Is there a complete gap above band 4 of a simple cubic lattice with space group P4̄3m?

An atom in the infinite continuum has H = −∇² + V with

V = −0.6 (cos x + cos y + cos z) + sin x sin y sin z.

Lengths are in units of a/2π and energies of (2πħ/a)²/2m, for a cube of side a. Reciprocal vectors G = (h, j, l) have integer entries, and |G|² = h² + j² + l². Bound Δ = min E₅(k) − max E₄(k), over the whole Brillouin zone of the primitive cell.

Bounds are rounded outwards (lower ones down, upper ones up), and squared distances are rounded up. Percentages and bounds on Δ come from the printed numbers, unless marked “before rounding” or “by slope”.

Term by term V ≥ −(0.6×3 + 1×1) = −2.8, and subdividing the cell proves V ≥ v = −1.81. Treated as separate oscillators (uncertified), the wells give Δ ≈ 1.1.

well at (in units of π) | per primitive cell | V | curvatures κ | quanta √(2κ) | lowest level
(0, 0, 0) | 1 | −1.80 | 0.600, 0.600, 0.600 | 1.10, 1.10, 1.10 | −0.15

Symmetry and time reversal leave 1/48 of the zone, a tetrahedron with corners Γ = (0, 0, 0), X = (1/2, 0, 0), M = (1/2, 1/2, 0) and R = (1/2, 1/2, 1/2), where |k|² ≤ 3/4. Plane waves up to a cutoff give upper bounds. On the rest H(k) ≥ d(G) = (|G| − |k|max)² − 1.81. If every d exceeds 1.2, subtracting Σ V|G⟩⟨G|V/(d − 1.2) over them (Schur) gives a lower matrix, whose levels below 1.2 are lower bounds at every k. Where a coarse search puts the edges, the two matrices give:

G² up to | waves | least d | E₄ at (1/2, 1/4, 0) | E₅ at Γ
3 | 27 | (√4 − 0.866)² − 1.81 ≈ −0.5 | ≤ 0.695, no lower bound | ≤ 0.829, no lower bound
6 | 81 | (√8 − 0.866)² − 1.81 ≈ 2.0 | [0.597, 0.623] | [0.7800, 0.7889]
10 | 147 | (√11 − 0.866)² − 1.81 ≈ 4.2 | [0.61700, 0.61801] | [0.78671, 0.78735]
16 | 257 | (√17 − 0.866)² − 1.81 ≈ 8.8 | [0.617592, 0.617610] | [0.787137, 0.787144]

With 257 waves, the symmetry points and corners show that Δ ≤ 0.788 − 0.615 = 0.173:

k | levels for V = 0 | lower bands, roughly | E₄ | E₅
Γ | 0, 1 (×6) | −0.50, 0.56, 0.56 | [0.564, 0.565] | [0.787, 0.788]
X | 1/4 (×2), 5/4 (×8) | −0.43, 0.13, 0.62 | [0.615, 0.616] | [0.860, 0.861]
M | 1/2 (×4), 3/2 (×8) | −0.36, 0.20, 0.20 | [0.600, 0.601] | [0.934, 0.935]
R | 3/4 (×8) | −0.29, 0.26, 0.26 | [0.263, 0.264] | [0.886, 0.887]

In between, use that H(k) − |k|² is affine in k. Cut the domain into eight cells and freeze the four lowest states of each centre. Their top Ritz value is at least E₄ and convex in k, so the corners prove E₄ ≤ 0.756:

corners (worst 6 cells) | top Ritz value there
(1/4, 1/4, 1/4), (1/2, 1/4, 1/4), M, (1/2, 1/2, 1/4) | 0.460, 0.418, 0.756, 0.438
(1/4, 1/4, 1/4), (1/2, 1/4, 0), M, (1/2, 1/4, 1/4) | 0.465, 0.693, 0.749, 0.423
(1/4, 0, 0), X, (1/4, 1/4, 0), (1/4, 1/4, 1/4) | 0.661, 0.741, 0.656, 0.443
(1/4, 1/4, 0), X, (1/2, 1/4, 0), (1/4, 1/4, 1/4) | 0.657, 0.740, 0.684, 0.460
(1/4, 1/4, 1/4), X, (1/2, 1/4, 0), (1/2, 1/4, 1/4) | 0.429, 0.726, 0.706, 0.406
(1/4, 1/4, 0), (1/2, 1/4, 0), M, (1/4, 1/4, 1/4) | 0.660, 0.672, 0.716, 0.499

For E₅, cut the domain afresh, and in each cell add to the lower matrix a large multiple of the projector on the centre's four lowest states. That has rank four, so the least eigenvalue μ is still at most E₅. For any point c, μ − |k − c|² is concave in k, so its least value at the corners bounds the whole cell. With rounded entries this gives E₅ ≥ 0.717:

corners (worst 6 cells) | μ there | c | squared distance to c | least difference
Γ, (1/4, 0, 0), (1/4, 1/4, 0), (1/8, 1/8, 1/8) | 0.718, 0.772, 0.844, 0.910 | (0.02, 0, 0) | 0.001, 0.053, 0.116, 0.043 | 0.717
(1/4, 1/4, 0), X, M, (1/4, 1/4, 1/4) | 0.828, 0.764, 0.810, 1.000 | (0.5, 0.2, 0) | 0.065, 0.040, 0.090, 0.128 | 0.720
(1/8, 1/8, 1/8), (1/4, 0, 0), (1/4, 1/4, 0), (1/4, 1/4, 1/4) | 0.952, 0.748, 0.801, 1.078 | (0.25, 0.02, 0) | 0.043, 0.001, 0.053, 0.116 | 0.747
(1/4, 0, 0), X, (1/4, 1/4, 0), (1/4, 1/4, 1/4) | 0.760, 0.795, 0.823, 1.043 | (0.3, 0, 0) | 0.003, 0.040, 0.065, 0.128 | 0.755
(1/4, 1/4, 1/4), X, (1/2, 1/4, 0), (1/2, 1/4, 1/4) | 1.035, 0.776, 0.821, 0.965 | (0.5, 0.04, 0) | 0.170, 0.002, 0.045, 0.107 | 0.774
(1/4, 1/4, 1/4), (1/2, 1/4, 1/4), (1/2, 1/2, 1/4), R | 1.036, 0.959, 0.821, 0.792 | (0.5, 0.5, 0.43) | 0.158, 0.095, 0.033, 0.005 | 0.787

Conversely, E₄ ≥ 0.6183 at (1/2, 3/16, 0), found by the bisection below, and E₅ ≤ 0.787144 at Γ, so Δ ≤ 0.168844. The slack is the distance to that, as a share of its size. Now bisect the worst cell repeatedly, each half keeping its parent's bound if that is better. Here the corner values and distances aren't rounded. For comparison, the last column uses only that √(E + 1.81) has slope at most 1 in k, with at least as many cells.

cells | max E₄ ≤ | min E₅ ≥ | Δ ≥ | slack | time | Δ ≥, by slope
1 + 1 | 0.875 | 0.467 | −0.408 | 342% | 0.2 s | −2.533
8 + 8 | 0.756 | 0.718 | −0.038 | 123% | 1.9 s | −1.195
40 + 40 | 0.672 | 0.779 | 0.107 | 37% | 10 s | −0.589
200 + 200 | 0.634 | 0.787 | 0.153 | 9.4% | 52 s | −0.217
800 + 200 | 0.6201 | 0.7871 | 0.1670 | 1.1% | 76 s | −0.025

So 0.1670 ≤ Δ ≤ 0.168844, and the gap is complete. Before rounding, the cutoff's uncertainty in the two levels behind the upper bound makes up 1.2% of this interval. Discarding the cells whose bounds rule them out puts the minimum within 0.002 of Γ, up to symmetry. The symmetry points and corners alone overestimate Δ by at least 0.787 − 0.616 − 0.1689 = 0.0021. The oscillator estimate is about 6.5 to 6.6 times the gap.

The same proof at other depths gives:

V scaled by | max E₄ | min E₅ | Δ
0.25 | [1.134, 1.136] | [0.785, 0.787] | [−0.351, −0.347]
0.5 | [0.986, 0.992] | [0.823, 0.824] | [−0.169, −0.162]
0.75 | [0.811, 0.824] | [0.849, 0.850] | [0.025, 0.039]
1 | [0.6183, 0.6201] | [0.7871, 0.787144] | [0.1670, 0.168844]

The gap opens between 0.5 and 0.75 times this depth.